A sum of squares for a cluster–Ising model on a graph of five sites and six bonds

Each site has a spin ½ with Pauli matrices X, Y, Z, and a string is a product of these. Enclose the lowest eigenvalue E₀ of
  (a) H = −4X₁Z₂Z₃ − 2Z₁X₂Z₃Z₄ − 2Z₁Z₂X₃Z₄Z₅ − 4Z₂Z₃X₄ − Z₃X₅ − Y₁Y₂ − 2Y₁Y₃ − Y₂Y₃ − Y₂Y₄ − 2Y₃Y₄ − 4Y₃Y₅
  (b) H = −3X₁Z₂Z₃ − 3Z₁X₂Z₃Z₄ − 3Z₁Z₂X₃Z₄Z₅ − 3Z₂Z₃X₄ − 3Z₃X₅ + Z₁Z₂ + Z₁Z₃ + Z₂Z₃ + Z₂Z₄ + Z₃Z₄ + Z₃Z₅

Bounds are rounded outwards (lower ones down, upper ones up). Unless stated otherwise, percentages come from the rounded numbers as printed.

(a) Giving each term its own lowest eigenvalue, E₀ ≥ −24. The aim is to write the energy as a constant plus squares A†A, whose means cannot be negative. H is unchanged by the site permutation (1 4). Average the ground state over the group that this generates, and write ≃ between operators that then have equal means. Then H ≃ −8X₁Z₂Z₃ − 2Z₁X₂Z₃Z₄ − 2Z₁Z₂X₃Z₄Z₅ − Z₃X₅ − 2Y₁Y₂ − 4Y₁Y₃ − Y₂Y₃ − 4Y₃Y₅. In A†A, two strings with real coefficients leave a cross term only if they commute, and a relative factor i reverses that. Take
  A₁ = 6 − 3Z₁X₂Z₃Z₄ − 2Y₂Y₃ + 2iY₂X₃X₅ − 2Y₁Y₅
    A₁†A₁ = 57 − 36Z₁X₂Z₃Z₄ − 24Y₂Y₃ − 24Y₁Y₅ + 12Z₁Z₂X₃Z₄ − 8Z₃X₅ + 8Y₁Y₂Y₃Y₅ − 8Y₁Y₂X₃Z₅
  A₂ = 6 − 4Z₂Z₃X₄ − Y₁Y₂ − 2Y₁Y₃ − 2Y₃Y₅
    A₂² = 61 − 48Z₂Z₃X₄ − 12Y₁Y₂ − 24Y₁Y₃ − 24Y₃Y₅ + 4Y₂Y₃ + 4Y₁Y₂Y₃Y₅ + 8Y₁Y₅ ≃ 61 − 48X₁Z₂Z₃ − 12Y₁Y₂ − 24Y₁Y₃ − 24Y₃Y₅ + 4Y₂Y₃ + 4Y₁Y₂Y₃Y₅ + 8Y₁Y₅
  A₃ = 2Z₁X₂Z₃Z₄ − 5Y₂Y₃ + 2iY₂X₃X₅ + 4Y₄Y₅
    A₃†A₃ = 49 − 20Z₁Z₂X₃Z₄ − 20Z₃X₅ − 40Y₂Y₃Y₄Y₅ + 16Y₂X₃Y₄Z₅ ≃ 49 − 20Z₁Z₂X₃Z₄ − 20Z₃X₅ − 40Y₁Y₂Y₃Y₅ + 16Y₁Y₂X₃Z₅
Let W = 2A₁†A₁ + 6A₂² + A₃†A₃, and compare it with the energy term by term:
operator | coefficient in W | in 36H
X₁Z₂Z₃ | 6·(−48) = −288 | −288
Z₁X₂Z₃Z₄ | 2·(−36) = −72 | −72
Z₁Z₂X₃Z₄Z₅ | 0 | −72
Z₃X₅ | 2·(−8) − 20 = −36 | −36
Y₁Y₂ | 6·(−12) = −72 | −72
Y₁Y₃ | 6·(−24) = −144 | −144
Y₂Y₃ | 2·(−24) + 6·4 = −24 | −36
Y₃Y₅ | 6·(−24) = −144 | −144
Y₁Y₅ | 2·(−24) + 6·8 = 0 | 0
Z₁Z₂X₃Z₄ | 2·12 − 20 = 4 | 0
Y₁Y₂Y₃Y₅ | 2·8 + 6·4 − 40 = 0 | 0
Y₁Y₂X₃Z₅ | 2·(−8) + 16 = 0 | 0
1 | 2·57 + 6·61 + 49 = 529 | 0
So 36H ≃ W − 529 − 72Z₁Z₂X₃Z₄Z₅ − 12Y₂Y₃ − 4Z₁Z₂X₃Z₄. As ⟨W⟩ ≥ 0 and no string's mean exceeds 1 in size, E₀ ≥ (−529 − 72 − 12 − 4)/36 = −617/36 ≥ −17.1389.

For an upper bound, start from the state with X₁Z₂Z₃ = Y₂Y₃ = Z₂Z₃X₄ = Z₁X₂Z₃Z₄ = Z₁Z₂X₃Z₄Z₅ = 1. With c = cos θ and s = sin θ, U = exp(iθG/2) has U†PU = cP + i·sPG if P anticommutes with G. Apply U in turn for
  G = Y₁X₂Z₃X₄, c₁ = 4/5, s₁ = 3/5
  G = X₁Z₂X₃Y₄, c₂ = 4/5, s₂ = 3/5
  G = Z₁X₂X₃Z₄Y₅, c₃ = 12/13, s₃ = 5/13
  G = Y₂X₃X₅, c₄ = 24/25, s₄ = −7/25
Only products of the fixed strings have nonzero means in the starting state, so ⟨X₁Z₂Z₃⟩ = c₂c₃ = 48/65, ⟨Z₁X₂Z₃Z₄⟩ = c₃ = 12/13, ⟨Z₁Z₂X₃Z₄Z₅⟩ = 1, ⟨Z₂Z₃X₄⟩ = c₁c₃ = 48/65, ⟨Z₃X₅⟩ = −s₄ = 7/25, ⟨Y₁Y₂⟩ = s₁ = 3/5, ⟨Y₁Y₃⟩ = s₁c₄ = 72/125, ⟨Y₂Y₃⟩ = c₄ = 24/25, ⟨Y₂Y₄⟩ = s₂ = 3/5, ⟨Y₃Y₄⟩ = s₂c₄ = 72/125, ⟨Y₃Y₅⟩ = s₃ = 5/13. This gives ⟨H⟩ = −4·(48/65) − 2·(12/13) − 2 − 4·(48/65) − 7/25 − 3/5 − 2·(72/125) − 24/25 − 3/5 − 2·(72/125) − 4·(5/13) ≤ −16.0363.

Hence −17.1389 ≤ E₀ ≤ −16.0363, a gap of 6.9% of the trial energy's depth below the spectrum's mean (at 0). Numerically (uncertified) E₀ ≈ −16.3652, so the lower bound has 70% of the slack. Of the unrounded lower bound's slack in the ground state, in shares rounded to add up, the squares in turn hold 29%, 30%, 34%, and the leftover terms 7%.

(b) Term by term, E₀ ≥ −21. Average as before. Then H ≃ −6X₁Z₂Z₃ − 3Z₁X₂Z₃Z₄ − 3Z₁Z₂X₃Z₄Z₅ − 3Z₃X₅ + 2Z₁Z₂ + 2Z₁Z₃ + Z₂Z₃ + Z₃Z₅. Take
  A₁ = 9 − 12Z₂Z₃X₄ + 4Z₂Z₄ + 4Z₃Z₄ − iZ₁Y₂Z₃ + 3Z₁Y₂Y₄
    A₁†A₁ = 267 − 216Z₂Z₃X₄ + 72Z₂Z₄ + 72Z₃Z₄ + 54Z₁Y₂Y₄ − 80Z₁X₂Z₃Z₄ + 32Z₂Z₃ ≃ 267 − 216X₁Z₂Z₃ + 72Z₁Z₂ + 72Z₁Z₃ + 54Y₁Y₂Z₄ − 80Z₁X₂Z₃Z₄ + 32Z₂Z₃
  A₂ = 6 − 3Z₁Z₂X₃Z₄Z₅ − 3Z₃X₅ + Z₃Z₅
    A₂² = 55 − 36Z₁Z₂X₃Z₄Z₅ − 36Z₃X₅ + 12Z₃Z₅ + 18Z₁Z₂Y₃Z₄Y₅
Let W = A₁†A₁ + 3A₂²:
operator | in W | in 36H
X₁Z₂Z₃ | −216 | −216
Z₁X₂Z₃Z₄ | −80 | −108
Z₁Z₂X₃Z₄Z₅ | 3·(−36) = −108 | −108
Z₃X₅ | 3·(−36) = −108 | −108
Z₁Z₂ | 72 | 72
Z₁Z₃ | 72 | 72
Z₂Z₃ | 32 | 36
Z₃Z₅ | 3·12 = 36 | 36
Y₁Y₂Z₄ | 54 | 0
Z₁Z₂Y₃Z₄Y₅ | 3·18 = 54 | 0
1 | 267 + 3·55 = 432 | 0
So 36H ≃ W − 432 − 28Z₁X₂Z₃Z₄ + 4Z₂Z₃ − 54Y₁Y₂Z₄ − 54Z₁Z₂Y₃Z₄Y₅. Thus E₀ ≥ (−432 − 28 − 4 − 54 − 54)/36 = −143/9 ≥ −15.8889.

For an upper bound, take the state with X₁Z₂Z₃ = Z₂Z₃X₄ = Z₁X₂Z₃Z₄ = Z₃X₅ = Z₁Z₂X₃Z₄Z₅ = 1. Only products of the fixed strings have nonzero means, so ⟨Z₁Z₂⟩ = ⟨Z₁Z₃⟩ = ⟨Z₂Z₃⟩ = ⟨Z₂Z₄⟩ = ⟨Z₃Z₄⟩ = ⟨Z₃Z₅⟩ = 0. This gives ⟨H⟩ = −3 − 3 − 3 − 3 − 3 = −15.

Hence −15.8889 ≤ E₀ ≤ −15, a gap of 5.9% of the trial energy's depth below the spectrum's mean (at 0). Numerically E₀ ≈ −15.4348, so the lower bound has 51% of the slack. The squares hold 45%, 9%, and the leftover terms 46%.